CH₃⁸⁺ as an irregular planar cluster: a lower bound from the local energy of a combination of Slater functions

An electron moves around these fixed nuclei, with positions (x, y, z) in bohr:
  1: charge 6 at (−0.01, 0, 0)
  2: charge 1 at (0.31, −0.17, 0)
  3: charge 1 at (0.45, 0.18, 0)
  4: charge 1 at (0.65, −0.09, 0)
E is the ground-state energy. In atomic units, without the constant repulsion between the nuclei, H = −∇²/2 + V, where V is the sum over the nuclei of −(charge)/(distance from the nucleus). Write Δ for ∇².
A variational calculation with many Gaussians gives E ≈ −24.370 (computed). The task is to prove a lower bound without a basis set.

Terms that are alike share a coefficient, and are written as sums:
  Σ is over all the nuclei
  Σ_D is over nucleus 4
  Σ_K is over the pair (1, 2), 0.36 apart
  Σ_L is over the pair (2, 4), 0.35 apart
  Σ_M is over the pair (3, 4), 0.34 apart
  Σ_N is over the pair (2, 3), 0.38 apart
  Σ_O is over the pair (1, 3), 0.49 apart
Inside a sum, a is the electron's distance from the first nucleus and b from the second. So |∇a| = 1 and Δa = 2/a, and c = ∇a·∇b is the cosine of the angle between the directions to the two nuclei. Also r² = x² + y² + z².

For a positive function P, which may have cusps but no kink across a surface, the local energy of φ = P is
  W = Hφ/φ = V − ΔP/(2P).
For any state ψ, integration by parts gives ⟨ψ|H − W|ψ⟩ = ∫|∇ψ − ψ∇φ/φ|²/2 ≥ 0, so E ≥ inf W (Barta's inequality). If P is a linear combination of fixed functions, W ≥ a given bound is one linear constraint on the coefficients for each point, so the best bound comes from linear programs, and needs no integrals. Only a few constraints are active. Adding a multiple of f to P changes W at the rate ((V − W)f − Δf/2)/P. The sum of these rates, weighted by the active constraints' Lagrange multipliers, is the rate at which the best bound starts to change, so it gives the coefficient's sign. The exception is an f that outgrows P far away, as a negative coefficient would then make P negative. Limits are for ε → 0⁺. Where W diverges, the constraint is that its leading coefficient is not negative, and the rates are those of that coefficient. The rates use the printed coefficients. Multipliers and optimized values are only computed. The multipliers add up to 1, apart from those where W diverges, and negligible ones are left out. “Proved” means that P > 0 and W ≥ the bound were verified for all configurations by interval arithmetic on boxes, with 1/r as a coordinate far away, and with each pole bounded through its coefficient. Proved bounds are rounded down, and the gaps and their percentages come from the bounds and E as printed.

Far away, W tends to −k²/2 if P falls off as exp(−kr), so the bound can only approach E if k ≤ √(−2E) ≈ 6.98. Start with equal orbitals on all the nuclei, P = Σ(exp(−6.1a)). At a nucleus, W has a pole with coefficient 6.1/P minus the charge. For one nucleus of each kind:
  nucleus 1: P ≈ 1.176, coefficient −0.813
  nucleus 2: P ≈ 1.329, coefficient 3.590
  nucleus 3: P ≈ 1.278, coefficient 3.773
  nucleus 4: P ≈ 1.265, coefficient 3.822
A negative pole leaves W unbounded below, so this gives no bound.

Each new term comes from a scan of simple ones, with exponents and constants sized from the variational calculation. Every candidate in turn is added, with all the coefficients roughly optimized, and is set aside if that fails or makes them very large. One of the rest is picked by how close its bound comes to the computed E, with a penalty for a long formula. The other candidates shown are sampled afterwards, favouring those that gain, but leaving out any that beat it or nearly tie. Pairs of the candidates shown are tried too, though some may be skipped. A pair is kept only if it looks clearly better than those tried that include the term picked and have no tiny coefficient. The search also tries dropping a term that it added earlier. These tries are reported only when they are adopted.

Round 1. About 190 candidates are tried for a term βf, including these:
  f = Σ_K(ab exp(−5a − 5b)), Δf = Σ_K((2a/b + 2b/a − 10a(2 + c) − 10b(2 + c) + 2c + 50ab(1 + c)) exp(−5a − 5b)).
  f = Σ_D(exp(−6.1a)/(0.2 + a)), Δf = Σ_D((−12.2/(a(0.2 + a)) + 37.21/(0.2 + a) − 2/(a(0.2 + a)²) + 12.2/(0.2 + a)² + 2/(0.2 + a)³) exp(−6.1a)).
  f = Σ_M(exp(−6.1b)/(0.2 + a)), Δf = Σ_M((−12.2/(b(0.2 + a)) + 37.21/(0.2 + a) − 2/(a(0.2 + a)²) + 12.2c/(0.2 + a)² + 2/(0.2 + a)³) exp(−6.1b)).
  f = Σ_L((a + b) exp(−3.05a − 3.05b)), Δf = Σ_L((2/a − 6.1(a + b)/a + 2/b − 6.1(a + b)/b − 12.2(1 + c) + 18.605(1 + c)(a + b)) exp(−3.05a − 3.05b)). It outgrows P far away, so β ≥ 0.
  f = Σ_O(exp(−3.05a − 3.05b)), Δf = Σ_O((−6.1/a − 6.1/b + 18.605(1 + c)) exp(−3.05a − 3.05b)).
  f = Σ_K(exp(−6.1a)/(0.5 + b)), Δf = Σ_K((−12.2/(a(0.5 + b)) + 37.21/(0.5 + b) − 2/(b(0.5 + b)²) + 12.2c/(0.5 + b)² + 2/(0.5 + b)³) exp(−6.1a)).
With all the coefficients optimized again:
  f | best β | bound
  Σ_K(ab exp(−5a − 5b)) | −19 | −38
  Σ_D(exp(−6.1a)/(0.2 + a)) | no bound
  Σ_M(exp(−6.1b)/(0.2 + a)) | no bound
  Σ_L((a + b) exp(−3.05a − 3.05b)) | no bound
  Σ_O(exp(−3.05a − 3.05b)) | −1.5 | −52
  Σ_K(exp(−6.1a)/(0.5 + b)) | 16 | −28
Keep Σ_K(exp(−6.1a)/(0.5 + b)), so that P = Σ(exp(−6.1a)) + β Σ_K(exp(−6.1a)/(0.5 + b)).
With β = 16, E ≥ −28.4 is proved, which leaves a gap of 4.0 to the computed E.
At the optimum, the active constraints are:
  (1) (−0.07, 0.04, 0), 0.072 from nucleus 1: multiplier 0.73
  (2) (0.26, 0.19, 0), 0.19 from nucleus 3: multiplier 0.27

Round 2. About 190 candidates are tried for a term γf, including these:
  f = Σ_K(exp(−6.1a)/(0.2 + b)), Δf = Σ_K((−12.2/(a(0.2 + b)) + 37.21/(0.2 + b) − 2/(b(0.2 + b)²) + 12.2c/(0.2 + b)² + 2/(0.2 + b)³) exp(−6.1a)).
  f = Σ_O((b² − a²) exp(−10b)), Δf = Σ_O((20a²/b − 60b − 100a² + 40ac + 100b²) exp(−10b)).
  f = Σ_O((a² − b²) exp(−10a)), Δf = Σ_O((−60a + 20b²/a + 100a² − 100b² + 40bc) exp(−10a)).
  f = Σ_M(ab exp(−5a − 5b)), Δf = Σ_M((2a/b + 2b/a − 10a(2 + c) − 10b(2 + c) + 2c + 50ab(1 + c)) exp(−5a − 5b)).
  f = Σ_K(b exp(−6.1a)), Δf = Σ_K((2/b − 12.2b/a + 37.21b − 12.2c) exp(−6.1a)). It outgrows P far away, so γ ≥ 0.
  f = Σ_D(a² exp(−10a)), Δf = Σ_D((6 − 60a + 100a²) exp(−10a)).
With all the coefficients optimized again:
  f | rates at (1), (2) | weighted sum | best γ | bound
  Σ_K(exp(−6.1a)/(0.2 + b)) | −0.25, −0.26 | −0.25 | −3.6 | −27.1
  Σ_O((b² − a²) exp(−10b)) | −0.0063, 0.43 | 0.11 | 1.6 | −28.2
  Σ_O((a² − b²) exp(−10a)) | −0.57, 0.098 | −0.39 | −0.62 | −28.1
  Σ_M(ab exp(−5a − 5b)) | −0.0040, 0.018 | 0.0019 | no gain (meaning under about 1% of what is left to gain)
  Σ_K(b exp(−6.1a)) | 0.34, 0.000011 | 0.25 | 2.3 | −27.8
  Σ_D(a² exp(−10a)) | −0.0023, −0.00031 | −0.0018 | no gain
Keep Σ_K(exp(−6.1a)/(0.2 + b)), so that P = Σ(exp(−6.1a)) + β Σ_K(exp(−6.1a)/(0.5 + b)) + γ Σ_K(exp(−6.1a)/(0.2 + b)).
With γ = −3.6 and β = 14.3, E ≥ −27.1 is proved, which leaves a gap of 2.7.
At the optimum, the active constraints are:
  (1) (0.2, 0.2, 0), 0.25 from nucleus 3: multiplier 0.85
  (2) (−0.024, 0.008, 0), 0.016 from nucleus 1: multiplier 0.15
  (3) (0.31 + ε, −0.17, 0), on nucleus 2: the coefficient of 1/ε in W, multiplier 0.37

Round 3. About 180 candidates are tried for a term δf, including these:
  f = Σ_K((b − a) exp(−6.1b)), Δf = Σ_K((−2/a + 2/b − 12.2(b − a)/b + 12.2(c − 1) + 37.21(b − a)) exp(−6.1b)).
  f = Σ_M(exp(−1.22a − 4.88b)), Δf = Σ_M((−2.44/a − 9.76/b + 1.4884(17 + 8c)) exp(−1.22a − 4.88b)).
  f = Σ_N(a exp(−6.1b)), Δf = Σ_N((2/a − 12.2a/b + 37.21a − 12.2c) exp(−6.1b)). It outgrows P far away, so δ ≥ 0.
  f = Σ_L(exp(−6.1a)/(0.2 + b)), Δf = Σ_L((−12.2/(a(0.2 + b)) + 37.21/(0.2 + b) − 2/(b(0.2 + b)²) + 12.2c/(0.2 + b)² + 2/(0.2 + b)³) exp(−6.1a)).
With all the coefficients optimized again:
  f | rates at (1), (2), (3) | weighted sum | best δ | bound
  Σ_K((b − a) exp(−6.1b)) | 0.16, −0.67, −1.1 | −0.37 | −0.23 | −26.99
  Σ_M(exp(−1.22a − 4.88b)) | −0.14, −0.69, −0.046 | −0.24 | −0.90 | −26.80
  Σ_N(a exp(−6.1b)) | 0.10, −0.61, −0.040 | −0.021 | no gain
  Σ_L(exp(−6.1a)/(0.2 + b)) | −0.61, −4.0, 3.7 | 0.25 | no gain
Keep Σ_M(exp(−1.22a − 4.88b)), so that P = Σ(exp(−6.1a)) + β Σ_K(exp(−6.1a)/(0.5 + b)) + γ Σ_K(exp(−6.1a)/(0.2 + b)) + δ Σ_M(exp(−1.22a − 4.88b)).
With δ = −0.9, γ = −3.5 and β = 12.8, E ≥ −26.9 is proved, which leaves a gap of 2.5.

So far, P = Σ(exp(−6.1a)) + 12.8 Σ_K(exp(−6.1a)/(0.5 + b)) − 3.5 Σ_K(exp(−6.1a)/(0.2 + b)) − 0.9 Σ_M(exp(−1.22a − 4.88b))
gives E ≥ −26.9. The gap is 10% of the binding energy, −E.

The search went further, and tried other values of k. Those steps are left out, as each gained little or was not proved, but they did lead to a better bound. The best one proved is E ≥ −26.7, which leaves a gap of 2.3, and comes from
  P = Σ(exp(−6.1a)) + 13 Σ_K(exp(−6.1a)/(0.5 + b)) − 3.5 Σ_K(exp(−6.1a)/(0.2 + b)) − 0.8 Σ_M(exp(−1.22a − 4.88b)) − 0.5z² exp(−6.1√(0.05 + r²))/(0.05 + r²).